A rational local energy for a quadratic-plus-quartic potential in three dimensions

(a) A particle in three dimensions has H = −∇² + V with V = r⁴ + 9r² (ħ²/2m = 1). E₀ is its lowest energy. Bound E₀ by Barta's inequality, with a polynomial factor in the positive function, and by a trial state.
(b) As in (a), with V = 4r⁴ + 9r².
(c) As in (a), with V = 9r⁴ + 9r².

Bounds are rounded outwards (lower ones down, upper ones up). Gaps and percentages come from the rounded numbers as printed.

(a) The ground state has no node, so work among radial states. Here ∇²ψ = ψ″ + 2ψ′/r, with weight r².

If ψ > 0 and U = Hψ/ψ, the energy of any gψ is ∫ψ²(g′² + Ug²) with the same weight, so E₀ ≥ inf U.

Take ψ = φ = e^(−8r²/5). Then
  ψ′/φ = −16r/5
  ∇²ψ/φ = 256r²/25 − 48/5
  U = r⁴ − 31r²/25 + 48/5
  U − 46/5 = r⁴ − 31r²/25 + 2/5 = (r² − 31/50)² + 39/2500 ≥ 0
so E₀ ≥ 46/5 = 9.2.

Take ψ = (1 + 29r²/100)φ with φ = e^(−37r²/20). Then
  ψ′/φ = −1073r³/1000 − 78r/25
  ∇²ψ/φ = 39701r⁴/10000 + 6179r²/1000 − 234/25
  U = (29r⁶/100 − 3601r⁴/10000 + 2821r²/1000 + 234/25)/(1 + 29r²/100)
  (29r² + 100)(U − 2339/250) = 29r⁶ − 3601r⁴/100 + 1347r²/125 + 2/5 = 29r²(r² − 5/8)² + (6/25)(r² − 5/4)² + 383r²/8000 + 1/40 ≥ 0
so E₀ ≥ 2339/250 = 9.356.

Upper bound. The mean energy of any trial state is at least E₀. The state ψ = e^(−ar²/2) has ⟨rⁿ⁺²⟩/⟨rⁿ⟩ = (n + 3)/(2a), and kinetic energy 3a/2. So ⟨H⟩ = 3a/2 + 15/(4a²) + 27/(2a), which has a minimum near a = 3.25, and a = 13/4 gives E₀ ≤ 39/8 + 60/169 + 54/13 = 12687/1352 < 9.3839.

A more flexible state does better. Take ψ = (1 + 5r²/16)φ with φ = e^(−15r²/8), so that ψ′/φ = −75r³/64 − 25r/8. Averaging over the normalized φ², ⟨rⁿ⁺²⟩/⟨rⁿ⟩ = 2(n + 3)/15, so ⟨r²⟩ = 2/5, ⟨r⁴⟩ = 4/15, ⟨r⁶⟩ = 56/225 and ⟨r⁸⟩ = 112/375. Then
  norm = ⟨25r⁴/256 + 5r²/8 + 1⟩ = 5/192 + 1/4 + 1 = 245/192
  kinetic = ⟨5625r⁶/4096 + 1875r⁴/256 + 625r²/64⟩ = 175/512 + 125/64 + 125/32 = 3175/512
  potential = ⟨25r⁸/256 + 385r⁶/256 + 53r⁴/8 + 9r²⟩ = 7/240 + 539/1440 + 53/30 + 18/5 = 8309/1440
and E₀ ≤ (3175/512 + 8309/1440)/(245/192) < 9.3816.

So 9.3560 ≤ E₀ ≤ 9.3816, a gap of 0.27% of the zero-point energy. Numerically (uncertified) E₀ ≈ 9.38145. On the same scale the lower bounds 9.2000 and 9.3560 miss it by 1.9% and 0.27%, and the upper bounds 9.3839 and 9.3816 by 0.026% and 0.0016%.

(b) Take ψ = φ = e^(−7r²/4). Then
  ψ′/φ = −7r/2
  ∇²ψ/φ = 49r²/4 − 21/2
  U = 4r⁴ − 13r²/4 + 21/2
  U − 59/6 = 4r⁴ − 13r²/4 + 2/3 = 4(r² − 13/32)² + 5/768 ≥ 0
so E₀ ≥ 59/6 > 9.833.

Take ψ = (1 + 11r²/20)φ with φ = e^(−9r²/4). Then
  ψ′/φ = −99r³/40 − 17r/5
  ∇²ψ/φ = 891r⁴/80 + 117r²/40 − 51/5
  U = (11r⁶/5 − 35r⁴/16 + 243r²/40 + 51/5)/(1 + 11r²/20)
  (11r² + 20)(U − 254/25) = 44r⁶ − 175r⁴/4 + 487r²/50 + 4/5 = 44r²(r² − 11/20)² + (93/20)(r² − 119/310)² + 7117/62000 ≥ 0
so E₀ ≥ 254/25 = 10.16.

Upper bound, from the last function. Averaging over the normalized φ², ⟨rⁿ⁺²⟩/⟨rⁿ⟩ = (n + 3)/9, so ⟨r²⟩ = 1/3, ⟨r⁴⟩ = 5/27, ⟨r⁶⟩ = 35/243 and ⟨r⁸⟩ = 35/243. Then
  norm = ⟨121r⁴/400 + 11r²/10 + 1⟩ = 121/2160 + 11/30 + 1 = 3073/2160
  kinetic = ⟨9801r⁶/1600 + 1683r⁴/100 + 289r²/25⟩ = 847/960 + 187/60 + 289/75 = 37691/4800
  potential = ⟨121r⁸/100 + 2849r⁶/400 + 139r⁴/10 + 9r²⟩ = 847/4860 + 19943/19440 + 139/54 + 3 = 43897/6480
and E₀ ≤ (37691/4800 + 43897/6480)/(3073/2160) < 10.281.

So 10.160 ≤ E₀ ≤ 10.281, a gap of 1.2% of the zero-point energy. Numerically (uncertified) E₀ ≈ 10.2745. On the same scale the lower bounds 9.833 and 10.160 miss it by 4.3% and 1.1%, and the upper by 0.063%.

(c) Take ψ = φ = e^(−2r²). Then
  ψ′/φ = −4r
  ∇²ψ/φ = 16r² − 12
  U = 9r⁴ − 7r² + 12
  U − 85/8 = 9r⁴ − 7r² + 11/8 = 9(r² − 7/18)² + 1/72 ≥ 0
so E₀ ≥ 85/8 = 10.625.

Take ψ = (1 + 4r²/5)φ with φ = e^(−107r²/40). Then
  ψ′/φ = −107r³/25 − 15r/4
  ∇²ψ/φ = 11449r⁴/500 − 107r²/80 − 45/4
  U = (36r⁶/5 − 3349r⁴/500 + 827r²/80 + 45/4)/(1 + 4r²/5)
  (4r² + 5)(U − 223/20) = 36r⁶ − 3349r⁴/100 + 567r²/80 + 1/2 = (r² − 1/2)²(36r² + 2) + 51r⁴/100 + 7r²/80 ≥ 0
so E₀ ≥ 223/20 = 11.15.

Take ψ = (1 + 27r²/20 + 7r⁴/10)φ with φ = e^(−13r²/4). Then
  ψ′/φ = −91r⁵/20 − 239r³/40 − 19r/5
  ∇²ψ/φ = 1183r⁶/40 + 559r⁴/80 − 207r²/40 − 57/5
  U = (63r⁸/10 − 89r⁶/8 + 1133r⁴/80 + 567r²/40 + 57/5)/(1 + 27r²/20 + 7r⁴/10)
  (14r⁴ + 27r² + 20)(U − 34/3) = 126r⁸ − 445r⁶/2 + 1495r⁴/12 − 45r²/2 + 4/3 = 126(r⁴ − 445r²/504 + 1/10)² + (75/352)(r² − 44/75)² + 6539r⁴/6930 ≥ 0
so E₀ ≥ 34/3 > 11.3333.

Upper bound. The mean energy of any trial state is at least E₀. The state ψ = e^(−ar²/2) has ⟨rⁿ⁺²⟩/⟨rⁿ⟩ = (n + 3)/(2a), and kinetic energy 3a/2. So ⟨H⟩ = 3a/2 + 135/(4a²) + 27/(2a), which has a minimum near a = 4.39, and a = 9/2 gives E₀ ≤ 27/4 + 5/3 + 3 = 137/12 < 11.4167.

A more flexible state does better. Take ψ = (1 + 7r²/6)φ with φ = e^(−35r²/12), so that ψ′/φ = −245r³/36 − 7r/2. Averaging over the normalized φ², ⟨rⁿ⁺²⟩/⟨rⁿ⟩ = 3(n + 3)/35, so ⟨r²⟩ = 9/35, ⟨r⁴⟩ = 27/245, ⟨r⁶⟩ = 81/1225 and ⟨r⁸⟩ = 2187/42875. Then
  norm = ⟨49r⁴/36 + 7r²/3 + 1⟩ = 3/20 + 3/5 + 1 = 7/4
  kinetic = ⟨60025r⁶/1296 + 1715r⁴/36 + 49r²/4⟩ = 49/16 + 21/4 + 63/20 = 917/80
  potential = ⟨49r⁸/4 + 133r⁶/4 + 30r⁴ + 9r²⟩ = 2187/3500 + 1539/700 + 162/49 + 81/35 = 103437/12250
and E₀ ≤ (917/80 + 103437/12250)/(7/4) < 11.3751.

So 11.3333 ≤ E₀ ≤ 11.3751, a gap of 0.37% of the zero-point energy. Numerically (uncertified) E₀ ≈ 11.37304. On the same scale the lower bounds 10.6250, 11.1500 and 11.3333 miss it by 6.6%, 2.0% and 0.35%, and the upper bounds 11.4167 and 11.3751 by 0.38% and 0.018%.